The 0–0 Franck–Condon factor for ²⁰⁹Bi¹⁹F → ²⁰⁹Bi¹⁹F⁺

In the photoionization of ²⁰⁹Bi¹⁹F, each electronic state has a vibrational Hamiltonian H = −B d²/dρ² + V on ρ = r/rₑ > 0, where r is the bond length and z = 1 − 1/ρ. In cm⁻¹, for the reduced mass 17.415 u, without rotation or electron spin:

²⁰⁹Bi¹⁹F (³Σ⁻): rₑ = 2.041 Å, B = 0.2324, V = 315300z² − 417000z³ − 137000z⁴ − 499000z⁵ + 11000000z⁶, fitted to B3LYP/def2-TZVPP energies from 1.83 to 2.38 Å.
²⁰⁹Bi¹⁹F⁺ (²Π): rₑ = 1.962 Å, B = 0.2515, V = 410400z² − 504000z³ − 326000z⁴ − 840000z⁵ + 21000000z⁶, fitted to B3LYP/def2-TZVPP energies from 1.77 to 2.26 Å.

Outside those ranges each V is only made to keep a single well. These rounded numbers define the problem. Use energy bounds to enclose q, the squared overlap in r of the two exact ground states. All claims are about this model, not about experiment.

Bounds, including any figure marked "at least", are rounded outwards (lower ones down, upper ones up), with Eckart's ε − L and α rounded up, and β − L down. Percentages, ratios and ⟨V⟩ (as ε less the kinetic energy) come from the printed numbers, but ε − L for several functions does not.

If a trial state has energy ε, and L ≤ E₀ and ε < β ≤ E₁, then Eckart's inequality limits its angle α from the ground state: sin²α ≤ (ε − L)/(β − L), in radians. A better L is Temple's, ε − σ²/(β − ε), where σ² is the energy variance. Kratzer's potential D(z − η)² supplies a first L, and β, through its levels D(1 − η)²(1 − g/n²), with g = D/B and n = v + ½ + √(g + ¼).

For ²⁰⁹Bi¹⁹F, V ≥ 237370(z − 0.0003)² − 0.09 (g = 1021400) gives L = 234.5, and V ≥ 238000(z − 0.0007)² − 1 gives β = 702. The state ρ^1163 exp(−1161ρ) has kinetic energy 0.2324·1161²/2325 = 134.734 and ⟨V⟩ ≈ 135.399, so ε ≤ 270.133. Then sin²α ≤ 35.7/467.5, and α ≤ 0.280. Its energy variance is 84.10, so Temple's bound is L = 269.937, which gives sin²α ≤ 0.196/432.0 and α ≤ 0.0214. On a grid, uncertified, α = 0.0057.

For ²⁰⁹Bi¹⁹F⁺, V ≥ 323200z² (g = 1285100) gives L = 284.9, and V ≥ 325000(z − 0.0007)² − 1 gives β = 853.8. The state ρ^1275.92 exp(−1274ρ) has kinetic energy 0.2515·1274²/2550.84 = 160.027 and ⟨V⟩ ≈ 160.619, so ε ≤ 320.646. Then sin²α ≤ 35.8/568.9, and α ≤ 0.254. Its energy variance is 93.01, so Temple's bound is L = 320.471, which gives sin²α ≤ 0.175/533.3 and α ≤ 0.0182. On a grid, uncertified, α = 0.0050.

In r the trial states decay as exp(−568.83880r) and exp(−649.33741r), and peak at 2.0445 and 1.9650 Å. With I(n, k) = Γ(n)/kⁿ their overlap is

I(2439.92, 1218.17621)/√(I(2327, 1137.6776)·I(2552.84, 1298.67482)) ≈ 0.61843 ≈ cos 0.90405.

Angles between states obey the triangle inequality, so with Temple's bounds the exact states are 0.90405 ± 0.0396 apart, and 0.344 ≤ q ≤ 0.422. The table's later rows mix in neighbouring powers of ρ, equally on both sides, and θ is the angle between the two trial states.

functions | L from | ε − L of ²⁰⁹Bi¹⁹F | α of ²⁰⁹Bi¹⁹F | ε − L of ²⁰⁹Bi¹⁹F⁺ | α of ²⁰⁹Bi¹⁹F⁺ | θ | q | width/0.383130 | time
1 | Kratzer | 35.7 | 0.280 | 35.8 | 0.254 | 0.9041 | [0.01, 0.87] | 224% | –
1 | Temple | 0.196 | 0.0214 | 0.175 | 0.0182 | 0.90405 | [0.344, 0.422] | 20% | 9 ms
3 | Temple | 0.194 | 0.0212 | 0.175 | 0.0182 | 0.90405 | [0.344, 0.422] | 20% | 9 ms
5 | Temple | 9.92×10⁻⁵ | 0.000480 | 6.33×10⁻⁵ | 0.000345 | 0.9033809 | [0.3823, 0.3840] | 0.44% | 20 ms
7 | Temple | 1.34×10⁻⁶ | 5.58×10⁻⁵ | 1.11×10⁻⁶ | 4.57×10⁻⁵ | 0.9033760 | [0.38301, 0.38322] | 0.055% | 20 ms
9 | Temple | 4.38×10⁻⁸ | 1.01×10⁻⁵ | 1.60×10⁻⁸ | 5.48×10⁻⁶ | 0.90337573 | [0.383098, 0.383130] | 0.0084% | 30 ms

Three functions gain almost nothing over one. From 1 to 9 functions the sum of Temple's two gaps shrinks 6200000-fold, but that of the angles, which go as their square roots, only 2500-fold. In the last row ²⁰⁹Bi¹⁹F contributes 65% of the total. Harmonic states exp(−a(r − rₑ)²/2), with a₁ = 279.613 and a₂ = 331.846 Å⁻² and centres 0.079 Å apart, would give q = [2√(a₁a₂)/(a₁ + a₂)]·exp(−0.079²a₁a₂/(a₁ + a₂)) ≈ 0.38646, too high by at least 0.0033. In the Franck–Condon approximation, at least 61.6% of the transitions leave ²⁰⁹Bi¹⁹F⁺ vibrationally excited. The nine functions put the zero-point energies in [270.08090, 270.08091] and [320.59762, 320.59763], so it changes by an amount in [50.51671, 50.51673] cm⁻¹.

Gaps and ratios use the printed bounds unless stated. Intermediate decimals and uncertified values are each rounded from full precision.